Energy bounds for the spin-½ XXZ chain with bonds from the substitution A → AAB, B → ABA

An infinite chain has spins Sₙ of length ½ (ħ = 1). A bond of type A adds −(SˣₙSˣₙ₊₁ + SʸₙSʸₙ₊₁) − 0.5 SᶻₙSᶻₙ₊₁ to H, and one of type B adds SˣₙSˣₙ₊₁ + SʸₙSʸₙ₊₁ + 0.5 SᶻₙSᶻₙ₊₁. The letters are those of the infinite word that A → AAB, B → ABA generates. Bound the ground-state energy per site, e.

Bounds are rounded outwards (lower ones down, upper ones up). Gaps come from the printed bounds.

The word begins AABAABABAAABAABABAAABABA. The letter counts transform by [[2, 2], [1, 1]], with leading eigenvalue 3, so A and B have frequencies 2/3 and 1/3. Counting longer words in the substituted ones gives theirs likewise. Share each term equally among the windows of three spins that hold it. H is the sum of the windows' operators, so e is at least the mean of their lowest levels.

bonds | frequency | operator | lowest level
AA | 1/3 | −0.5 (Sˣ₁Sˣ₂ + Sʸ₁Sʸ₂) − 0.25 Sᶻ₁Sᶻ₂ − 0.5 (Sˣ₂Sˣ₃ + Sʸ₂Sʸ₃) − 0.25 Sᶻ₂Sᶻ₃ | (1 − √33)/16 ≈ −0.2965
AB | 1/3 | −0.5 (Sˣ₁Sˣ₂ + Sʸ₁Sʸ₂) − 0.25 Sᶻ₁Sᶻ₂ + 0.5 (Sˣ₂Sˣ₃ + Sʸ₂Sʸ₃) + 0.25 Sᶻ₂Sᶻ₃ | −0.375
BA | 1/3 | 0.5 (Sˣ₁Sˣ₂ + Sʸ₁Sʸ₂) + 0.25 Sᶻ₁Sᶻ₂ − 0.5 (Sˣ₂Sˣ₃ + Sʸ₂Sʸ₃) − 0.25 Sᶻ₂Sᶻ₃ | −0.375

So e ≥ −0.3489.

On four spins equal shares give −0.3573. Shares may depend on the word, if they still add up along the chain. These optimized and rounded ones do better:

bonds | frequency | operator | lowest level
AAA | 1/9 | −0.15 (Sˣ₁Sˣ₂ + Sʸ₁Sʸ₂) − 0.1 Sᶻ₁Sᶻ₂ − 0.7 (Sˣ₂Sˣ₃ + Sʸ₂Sʸ₃) − 0.3 Sᶻ₂Sᶻ₃ − 0.15 (Sˣ₃Sˣ₄ + Sʸ₃Sʸ₄) − 0.1 Sᶻ₃Sᶻ₄ | −0.3141
AAB | 2/9 | −0.15 (Sˣ₁Sˣ₂ + Sʸ₁Sʸ₂) − 0.1 Sᶻ₁Sᶻ₂ − 0.85 (Sˣ₂Sˣ₃ + Sʸ₂Sʸ₃) − 0.4 Sᶻ₂Sᶻ₃ + 0.5 (Sˣ₃Sˣ₄ + Sʸ₃Sʸ₄) + 0.25 Sᶻ₃Sᶻ₄ | −0.5055
ABA | 1/3 | 0 | 0
BAA | 2/9 | 0.5 (Sˣ₁Sˣ₂ + Sʸ₁Sʸ₂) + 0.25 Sᶻ₁Sᶻ₂ − 0.85 (Sˣ₂Sˣ₃ + Sʸ₂Sʸ₃) − 0.4 Sᶻ₂Sᶻ₃ − 0.15 (Sˣ₃Sˣ₄ + Sʸ₃Sʸ₄) − 0.1 Sᶻ₃Sᶻ₄ | −0.5055
BAB | 1/9 | 0.5 (Sˣ₁Sˣ₂ + Sʸ₁Sʸ₂) + 0.25 Sᶻ₁Sᶻ₂ − (Sˣ₂Sˣ₃ + Sʸ₂Sʸ₃) − 0.5 Sᶻ₂Sᶻ₃ + 0.5 (Sˣ₃Sˣ₄ + Sʸ₃Sʸ₄) + 0.25 Sᶻ₃Sᶻ₄ | −0.75

So e ≥ −0.3429.

From above, cut the chain into blocks in symmetrized ground states, so that cut bonds average to zero. For example, open blocks have ground energies −0.375 for A, −0.625 for B, −0.910 for AAA, −1.102 for AAB, −1.001 for ABA and −1.325 for BAB. Optimized cuts give e ≤ −0.254 for blocks of up to 2 spins, −0.284 for 4, −0.296 for 6, −0.300 for 8, −0.304 for 10, −0.306 for 12 and −0.307 for 14. With up to six, the main blocks are BAAAB (52% of the spins), ABAAB (30%) and ABABA (7%). After 6 substitutions A and B become blocks of 729 and 729 spins that tile the chain with the frequencies of A and B. On them, matrix-product states of bond dimension 16 have energies of at most −230.62 and −230.40, so the mean energy over the mean length gives e ≤ −0.3162.

In the optimized lower bounds below, each window may pass to the next any operator on their common spins, which can beat the shares printed above. A gap is the distance to −0.3162, as a fraction of |e| ≈ 0.3162.

spins | words | equal shares | gap | optimized | gap | time
3 | 3 | −0.3489 | 10% | −0.3489 | 10% | 0.07 s
4 | 5 | −0.3573 | 13% | −0.3429 | 8.4% | 0.2 s
5 | 7 | −0.337 | 6.6% | −0.329 | 4.0% | 0.5 s
6 | 9 | −0.340 | 7.5% | −0.328 | 3.7% | 1 s
7 | 11 | −0.331 | 4.7% | −0.3209 | 1.5% | 14 s

Hence −0.3209 ≤ e ≤ −0.3162. The lower bound comes from the optimized windows of seven spins in this table, by a separate certificate that is not printed.